Slowest relaxation of a stirred mixture of 4 species

N particles react by
2A ⇌ B + D, k = 1 forward, 3 back
A + C ⇌ B + D, k = 1 forward, 2 back
2B ⇌ B + C, k = 2 forward, 3 back
B + C ⇌ 2C, k = 2 forward, 3 back
B + C ⇌ C + D, k = 1 forward, 3 back
B + D ⇌ 2C, k = 4 forward, 3 back
C + D ⇌ 2D, k = 1 forward, 2 back
at rates k·nn′/N, or k·n(n − 1)/N for like reactants. Bound the master equation's least nonzero decay rate Δ, over all compositions, as N → ∞.

All bounds are rounded outwards (lower ones down, upper ones up). The percentage width comes from the printed bounds.

Write dp/dt = −Hp/N. Detailed balance holds at A:B:C:D = 3:3:2:1, so H is similar to a sum of positive terms hᵢⱼ, one for each pair of particles. Two particles: H = [[2,0,0,0,−3,0,0,0], [0,1,0,0,−2,0,0,0], [0,0,4,−3,0,0,0,0], [0,0,−4,6,0,−6,−3,0], [−2,−1,0,0,9,−6,0,0], [0,0,0,−2,−4,12,0,0], [0,0,0,−1,0,0,4,−4], [0,0,0,0,0,0,−1,4]] on AA,AC,BB,BC,BD,CC,CD,DD; and H = 0 on any other pair. So a pair term has norm at most 16.646.

Upper bounds. The fractions obey a′ = −2a² − ac + 8bd, b′ = a² + ac − 2b² − 9bd + 6c² + 3cd, c′ = −ac + 2b² − bc + 10bd − 9c² − cd + 2d², d′ = a² + ac + bc − 9bd + 3c² − 2cd − 2d². Near an equilibrium, linear observables are eigenfunctions up to an error of order 1/√N, so each nonzero eigenvalue x of the linearized dynamics is at least Δ. Its matrix is minus the Jacobian. For example, by composition A:B:C:D,
3:3:2:1 has [[14,−8,3,−24], [−8,21,−30,21], [2,−20,43,−32], [−8,7,−16,35]]/9, x(81x³ − 1017x² + 3008x − 2324) = 0, so Δ ≤ 1.244.

Lower bounds. H² sums products of pair terms that coincide (≥ 0), share one particle (T) or are disjoint (R ≥ 0). If T + tR ≥ κH for n particles and some fixed t, averaging over the n-subsets of N particles gives T + tR(n − 3)/(N − 3) ≥ κH(N − 2)/(n − 2). For large N the left side is at most H², so Δ ≥ κ/(n − 2).

Lower bounds on Δ as n grows. Knabe's version uses only the n-particle gap ε and the pair term's norm, and the other columns are κ/(n − 2):
n | largest matrix | gap ε of H ≥ | Knabe (ε − 16.646)/(n − 2) | t = 0 | t = 1 | t = 100 | seconds
3 | 20 | 1.122 | none | fails (≈ −2.8) | fails (≈ −2.8) | fails (≈ −2.8) | 0.02
4 | 35 | 2.642 | none | fails (≈ −1.0) | fails (≈ −0.36) | 0.809 | 0.03
5 | 56 | 4.556 | none | fails (≈ −0.32) | 0.612 | 1.230 | 0.04
7 | 120 | 7.175 | none | 0.388 | 0.959 | 1.2380 | 0.09
10 | 286 | 10.94 | none | 0.667 | 1.08 | 1.2406 | 0.4

So 1.2406 ≤ Δ ≤ 1.244, a width of 0.27% of the upper bound. A worst state (uncertified) at n = 10, t = 100 has mean composition 33:34:21:12%, against 33:33:22:11% (100% in all before rounding) for the best equilibrium above.